Temple's inequality for Rydberg atoms with blockade on a triangle with a tail

The bonds ⟨ij⟩ are 1–2, 1–3, 2–3, 3–4. Each atom is 0 or 1 (excited, at energy δ), and bonded atoms are never both excited. Each allowed flip has amplitude −g. Enclose the lowest eigenvalue E₀ for
  (a) g = 2; δ = −3
  (b) g = 2; δ = −2 on site 3, 1 on site 4 and 2 elsewhere
  (c) g = 1 on site 3 and 2 elsewhere; δ = −1 on site 3, 4 on site 4 and −6 elsewhere

Bounds on energies and overlaps are rounded outwards (lower ones down, upper ones up). Percentages come from the rounded numbers as printed.

(a) No off-diagonal element is positive, so by Perron–Frobenius some ground state is nonnegative and has every symmetry. Up to the site permutation (1 2), the amplitudes (with their weights) are ψ₁ on 0000 (1), ψ₂ on 1000 (2), ψ₃ on 0010 (1), ψ₄ on 0001 (1), ψ₅ on 1001 (2). The weight w counts the configurations that share an amplitude. H is symmetric for the squared norm Σ wψ², and ⟨H⟩ = Σ wψ(Hψ)/Σ wψ². On the amplitudes, H acts as
  (Hψ)₁ = −4ψ₂ − 2ψ₃ − 2ψ₄
  (Hψ)₂ = −2ψ₁ − 3ψ₂ − 2ψ₅
  (Hψ)₃ = −2ψ₁ − 3ψ₃
  (Hψ)₄ = −2ψ₁ − 3ψ₄ − 4ψ₅
  (Hψ)₅ = −2ψ₂ − 2ψ₄ − 6ψ₅

Delete row and column 5. What is left maps (3, 2, 2, 2) to (−16, −12, −12, −12), so none of its levels is below the smallest entry-by-entry ratio of the second vector to the first (Barta). By interlacing, the second level of these equations is at least β = −6. Then ⟨(H − E₀)(H − β)⟩ ≥ 0 gives E₀ ≥ ⟨H⟩ − σ²/(β − ⟨H⟩), for a state of variance σ² with ⟨H⟩ < β (Temple), while E₀ ≤ ⟨H⟩.

ψ = (2, 2, 1, 3, 4) has Hψ = (−16, −18, −7, −29, −34), and
  ⟨ψ|ψ⟩ = 4 + 8 + 1 + 9 + 32 = 54
  ⟨ψ|Hψ⟩ = −32 − 72 − 7 − 87 − 272 = −470
  ⟨Hψ|Hψ⟩ = 256 + 648 + 49 + 841 + 2312 = 4106
So ⟨H⟩ = −470/54 = −235/27 ≤ −8.7037 and σ² = 4106/54 − (470/54)² ≈ 0.2826. In terms of the three sums, Temple's bound is (β⟨ψ|Hψ⟩ − ⟨Hψ|Hψ⟩)/(β⟨ψ|ψ⟩ − ⟨ψ|Hψ⟩), so E₀ ≥ [−6·(−470) − 4106]/[−6·54 + 470] = −643/73 ≥ −8.8083.

ψ = (6, 7, 2, 12, 14) has Hψ = (−56, −61, −18, −104, −122), and
  ⟨ψ|ψ⟩ = 36 + 98 + 4 + 144 + 392 = 674
  ⟨ψ|Hψ⟩ = −336 − 854 − 36 − 1248 − 3416 = −5890
  ⟨Hψ|Hψ⟩ = 3136 + 7442 + 324 + 10816 + 29768 = 51486
So ⟨H⟩ = −5890/674 = −2945/337 ≤ −8.7388 and σ² = 51486/674 − (5890/674)² ≈ 0.0208. Then E₀ ≥ [−6·(−5890) − 51486]/[−6·674 + 5890] = −621/71 ≥ −8.7465. This state's squared overlap with the ground state is at least (β − ⟨H⟩)/(β − E₀) (Eckart), and so by the lower bound at least 0.997.

Hence −8.7465 ≤ E₀ ≤ −8.7388, a gap of 0.28% of the trial energy's depth below the best unsymmetrized configuration (at −6). Numerically (uncertified) E₀ ≈ −8.74185, so the lower bound has 60% of the slack.

(b) Now
  (Hψ)₁ = −4ψ₂ − 2ψ₃ − 2ψ₄
  (Hψ)₂ = −2ψ₁ + 2ψ₂ − 2ψ₅
  (Hψ)₃ = −2ψ₁ − 2ψ₃
  (Hψ)₄ = −2ψ₁ + ψ₄ − 4ψ₅
  (Hψ)₅ = −2ψ₂ − 2ψ₄ + 3ψ₅

Delete row and column 1. What is left maps (2, 1, 5, 3) to (−2, −2, −7, −5), so β = −2.

ψ = (3, 1, 3, 2, 1) has Hψ = (−14, −6, −12, −8, −3), and
  ⟨ψ|ψ⟩ = 9 + 2 + 9 + 4 + 2 = 26
  ⟨ψ|Hψ⟩ = −42 − 12 − 36 − 16 − 6 = −112
  ⟨Hψ|Hψ⟩ = 196 + 72 + 144 + 64 + 18 = 494
So ⟨H⟩ = −112/26 = −56/13 ≤ −4.3076 and σ² = 494/26 − (112/26)² ≈ 0.4438. Then E₀ ≥ [−2·(−112) − 494]/[−2·26 + 112] = −9/2 = −4.5.

ψ = (16, 6, 13, 9, 4) has Hψ = (−68, −28, −58, −39, −18), and
  ⟨ψ|ψ⟩ = 256 + 72 + 169 + 81 + 32 = 610
  ⟨ψ|Hψ⟩ = −1088 − 336 − 754 − 351 − 144 = −2673
  ⟨Hψ|Hψ⟩ = 4624 + 1568 + 3364 + 1521 + 648 = 11725
So ⟨H⟩ = −2673/610 ≤ −4.3819 and σ² = 11725/610 − (2673/610)² ≈ 0.0197. Then E₀ ≥ [−2·(−2673) − 11725]/[−2·610 + 2673] = −6379/1453 ≥ −4.3903. This state's squared overlap with the ground state is at least 0.996.

Hence −4.3903 ≤ E₀ ≤ −4.3819, a gap of 0.35% of the trial energy's depth below the best unsymmetrized configuration (at −2). Numerically E₀ ≈ −4.38461, so the lower bound has 68% of the slack.

(c) Now
  (Hψ)₁ = −4ψ₂ − ψ₃ − 2ψ₄
  (Hψ)₂ = −2ψ₁ − 6ψ₂ − 2ψ₅
  (Hψ)₃ = −ψ₁ − ψ₃
  (Hψ)₄ = −2ψ₁ + 4ψ₄ − 4ψ₅
  (Hψ)₅ = −2ψ₂ − 2ψ₄ − 2ψ₅

Delete row and column 2. What is left maps (2, 1, 3, 4) to (−7, −3, −8, −14), so β = −7/2.

ψ = (2, 4, 0, 1, 2) has Hψ = (−18, −32, −2, −8, −14), and
  ⟨ψ|ψ⟩ = 4 + 32 + 1 + 8 = 45
  ⟨ψ|Hψ⟩ = −36 − 256 − 8 − 56 = −356
  ⟨Hψ|Hψ⟩ = 324 + 2048 + 4 + 64 + 392 = 2832
So ⟨H⟩ = −356/45 ≤ −7.9111 and σ² = 2832/45 − (356/45)² ≈ 0.3477. Then E₀ ≥ [−(7/2)·(−356) − 2832]/[−(7/2)·45 + 356] = −3172/397 ≥ −7.9900.

ψ = (7, 12, 1, 3, 5) has Hψ = (−55, −96, −8, −22, −40), and
  ⟨ψ|ψ⟩ = 49 + 288 + 1 + 9 + 50 = 397
  ⟨ψ|Hψ⟩ = −385 − 2304 − 8 − 66 − 400 = −3163
  ⟨Hψ|Hψ⟩ = 3025 + 18432 + 64 + 484 + 3200 = 25205
So ⟨H⟩ = −3163/397 ≤ −7.9672 and σ² = 25205/397 − (3163/397)² ≈ 0.0115. Then E₀ ≥ [−(7/2)·(−3163) − 25205]/[−(7/2)·397 + 3163] ≥ −7.9699. This state's squared overlap with the ground state is at least 0.999.

Hence −7.9699 ≤ E₀ ≤ −7.9672, a gap of 0.14% of the trial energy's depth below the best unsymmetrized configuration (at −6). Numerically E₀ ≈ −7.96846, so the lower bound has 53% of the slack.